Certifying the spin gap of a 12-site piece of the triangular lattice in the Hubbard model

The sites, with one orbital each, lie on a triangular grid:

   1   2   3
 4   5   6
   7   8   9  10
    11      12

The 21 nearest-neighbour bonds are 1–2–3, 4–5–6, 7–8–9–10, 1–4, 1–5, 2–5, 2–6, 3–6, 4–7, 5–7, 5–8, 6–8, 6–9, 7–11, 8–11, 9–12 and 10–12. The Hamiltonian is H = −t Σ hᵢⱼ + Σ εᵢnᵢ + U Σ nᵢ↑nᵢ↓, where hᵢⱼ = Σσ (c†ᵢσ cⱼσ + h.c.) hops along a bond. Here t = −1 and U = 8, so energies are in units of |t|. The site energy εᵢ is −2 on sites 6 and 8, and 0 elsewhere.

For six electrons in this finite lattice model, E(S) is the lowest energy with total spin S. Which spin lies lowest, and by how much?

Bounds are rounded outwards (lower ones down, upper ones up). Gaps and ratios come from the rounded numbers.

The one-electron levels are −3.471, −2.965, −1.766, −1.636, −1, −0.844, −0.399, −0.271, 0.920, 1.636, 2.155 and 3.641, so six free electrons close a shell below a gap of 0.130. Site by site, the frontier orbitals are (0.51, −0.39, 0.28, −0.51, 0, −0.09, 0.39, 0.09, 0, 0, −0.28, 0) at −1.766 and (0.02, −0.52, 0.25, 0.02, 0.47, 0.12, −0.52, 0.12, −0.27, 0.10, 0.25, 0.10) at −1.636.

S | multiplets | free electrons | E(S) ≤ (Lanczos vector)
0 | 15,730 | −16.40 | −12.0545
1 | 23,166 | −16.27 | −12.0462
2 | 8,580 | −14.31 | −12.0056
3 | 924 | −11.68 | −11.6818

The trial states suggest Δ = E(1) − E(0) ≈ 0.0083, but a positive lower bound on Δ needs a lower bound on E(1) above −12.0545. We minimize ⟨H⟩ over moments for which ⟨A†B⟩ is a positive semidefinite matrix, and verify the dual solution in interval arithmetic. The sector enters as ⟨A†Z⟩ = 0 for Z = Σnᵢ − 6 and the total Sᶻ − S and S⁺, which annihilate a multiplet's top state. Moments are averaged over the four permutations of the sites that preserve H. Rung 0 draws A and B from 1, cᵢσ, nᵢ, nᵢ↑nᵢ↓, cᵢ↑cᵢ↓ and the spins Sᵢ, and each later rung adds a family, all together with adjoints, spin-rotated images and i ↔ j.

rung | added | moments | seconds | E(0) ≥ | E(1) ≥ | Δ ≥ | Δ ≤
0 | – | 233 and 422 | 0.2 | −15.4273 | −15.3832 | −3.3287 | 3.3811
1 | nᵢ↓cᵢ↑ on the 12 sites | 324 and 604 | 0.4 | −13.7631 | −13.4787 | −1.4242 | 1.7169
2 | Sᶻᵢcⱼ↑ + S⁻ᵢcⱼ↓ on the 21 bonds | 1001 and 2047 | 4.6 | −12.6995 | −12.6583 | −0.6038 | 0.6533
3 | Sᵢ×Sⱼ on the 21 bonds | 1092 and 2300 | 5.9 | −12.6992 | −12.6582 | −0.6037 | 0.6530

No rung proves Δ > 0: the last leaves 0.6120 between the bounds on E(1), which is 74 times the expected gap. The differences of each rung's two lower bounds, 0.2844, 0.0412 and 0.0410 from rung 1 on, are only estimates. At rung 2, a rotation-invariant mixture with only ⟨S²⟩ ≥ 2 has 1001 moments and gives E(1) ≥ −12.7068, a loss of 0.0485. Keeping Sᶻ = 1 but dropping the condition on S⁺ gives −12.6662, a loss of 0.0079.

Some uncertified moments at rung 3, beside the symmetry-averaged trial states', are:

moment | S = 0, optimum | S = 0, trial | S = 1, optimum | S = 1, trial
⟨Sᶻ₁⟩ | 0.000 | 0.000 | 0.025 | −0.007
⟨Sᶻ₂⟩ | 0.000 | 0.000 | 0.075 | −0.008
⟨Sᶻ₃⟩ | 0.000 | 0.000 | 0.045 | 0.054
⟨Sᶻ₅⟩ | 0.000 | 0.000 | 0.030 | −0.077
⟨Sᶻ₆⟩ | 0.000 | 0.000 | 0.122 | 0.237
⟨Sᶻ₉⟩ | 0.000 | 0.000 | 0.064 | 0.055
⟨Sᶻ₁₀⟩ | 0.000 | 0.000 | 0.185 | 0.234
⟨h₁₂⟩ | −0.626 | −0.663 | −0.617 | −0.662
⟨h₁₄⟩ | −0.657 | −0.539 | −0.642 | −0.557
⟨h₁₅⟩ | −0.219 | −0.217 | −0.216 | −0.233
⟨h₂₃⟩ | −0.543 | −0.506 | −0.525 | −0.513
⟨h₂₅⟩ | −0.470 | −0.275 | −0.462 | −0.304
⟨h₂₆⟩ | −0.330 | −0.238 | −0.327 | −0.234
⟨h₃₆⟩ | −0.521 | −0.512 | −0.506 | −0.493
⟨h₅₆⟩ | −0.503 | −0.576 | −0.499 | −0.549
electrons per orbital at −1.766 | 1.331 | 1.395 | 1.296 | 1.418
electrons per orbital at −1.636 | 0.956 | 0.417 | 0.929 | 0.467
electrons per orbital at −1.000 | 0.587 | 1.000 | 0.700 | 1.000
electrons per orbital at −0.844 | 0.154 | 0.158 | 0.152 | 0.176

For other values of U the first rungs give these lower bounds on Δ.

U | E(0) ≤ | E(1) ≤ | difference | rung 1 | rung 2 | rung 3
−8 | −34.679 | −29.495 | 5.184 | 4.637 | 4.865 | 4.869
−2 | −19.841 | −19.034 | 0.807 | 0.693 | 0.740 | 0.741
1 | −15.175 | −15.130 | 0.045 | 0.002 | 0.024 | 0.024
2 | −14.190 | −14.167 | 0.023 | −0.168 | −0.064 | −0.064
4 | −12.853 | −12.818 | 0.035 | −0.798 | −0.330 | −0.330
16 | −11.734 | −11.767 | −0.033 | −1.711 | −0.720 | −0.720